A strict-correlation bound on the ground state of two electrons hopping on 6 sites of a body-centred cubic lattice

A finite lattice model has two spin-polarized electrons, at most one per site. With coordinates in units of 1/√3, the sites are A (2,1,0), B (1,0,1), C (3,0,1), D (1,2,1), E (0,1,2), F (2,1,2). The Coulomb pair energy 120/r is rounded to w = 120, 104, 73, 63 at squared distances r² = 1, 4/3, 8/3, 11/3. A trap 24r² around B gives the rounded site energies v = A 24, B 0, C 32, D 32, E 24, F 24. With n_i counting the particles on site i, the Hamiltonian is Ĥ = T + Σ v_i n_i + W, where W is the total repulsion and T hops with amplitude −t = −5 along the bonds AB, AC, AD, BE, BF, CF, DE, DF. E₀ is its lowest eigenvalue.

Bounds are rounded outwards (lower ones down, upper ones up). Gaps come from the printed numbers.

The pair energies are
    B   C   D   E   F
A 120 120 120  73 104
B     104 104 120 120
C          73  63 120
D             120 120
E                 104

Upper bounds. Without hopping, the best configuration (list of occupied sites) is CE, with repulsion 63 and site energy 56, so E₀ ≤ 119. A trial vector from diagonalizing 15 states gives E₀ ≤ 111.71, with ⟨n⟩ = A 0.36, B 0.07, C 0.61, D 0.04, E 0.91, F 0.02 (rounding makes them total 2.01). Gaps are relative to the 7.29 that hopping gains.

Lower bounds. For any potential u, Ĥ = (T + Σ (v_i + u_i) n_i) + (W − Σ u_i n_i). The first part describes free fermions, and is at least the sum of its lowest filled levels, which are rounded down here. The second is classical, and is at least its minimum over the 15 configurations.
1. Take u = 0. The filled levels sum to −3.13 + 18.87 = 15.74. The classical minimum is 63, at CE. So E₀ ≥ 78.74 (gap 452%).
2. Take u = −v, which leaves bare hopping. The filled levels sum to −13.67 − 3.67 = −17.34. The classical minimum is 63 + 56 = 119, at CE. So E₀ ≥ 101.66 (gap 138%).
3. Take the mean field of the trial occupations, Σ_{j≠i} w_ij ⟨n_j⟩, rounded and shifted: u = (75, 142, 33, 127, 0, 138). The filled levels sum to 23.60 + 64.00 = 87.60. The classical minimum is 104 − 269 = −165, at BD. So E₀ ≥ −77.40 (gap 2594%).
4. Maximize over u, which is Kohn–Sham theory with the strictly correlated functional, and round: u = (10, 35, 0, 7, 1, 23). The filled levels sum to 19.93 + 26.39 = 46.32. The classical minimum is 73 − 11 = 62, at AE (tied with BD, BF and CE). So E₀ ≥ 108.32 (gap 47%).

Before u is rounded, mixtures of the free ground states and of the classical minima share one density, A 0.38, B 0.18, C 0.45, D 0.11, E 0.82, F 0.07 (uncertified; rounding makes them total 2.01). The determinant of the filled levels is itself a trial state, with energy at most 116.3. The gap of 3.39 has two sources: the trial vector lies 1.90 above step 4's sum of levels and 1.49 above its classical minimum. Eight of the vector's likeliest configurations are
configuration | repulsion W | Σu | W − Σu above its minimum | probability
CE | 63 | 1 | 0 | 0.540
AE | 73 | 11 | 0 | 0.338
BC | 104 | 35 | 7 | 0.040
CD | 73 | 7 | 4 | 0.030
AB | 120 | 45 | 13 | 0.015
EF | 104 | 24 | 18 | 0.014
BE | 120 | 36 | 22 | 0.012
AD | 120 | 17 | 41 | 0.0035

Changing the hopping, with u optimized anew and each gap relative to that hopping's gain:
t | E₀ ≥, with u = 0 | E₀ ≥, best u | E₀ ≤ | gap
2 | 85.0 | 116.45 | 117.22 | 43%
5 | 78.7 | 108.32 | 111.71 | 47%
8 | 71.2 | 99.03 | 104.44 | 37%
20 | 36.1 | 59.29 | 68.11 | 17%
80 | −167.3 | −147.34 | −135.89 | 4.5%
200 | −582.3 | −562.76 | −550.69 | 1.8%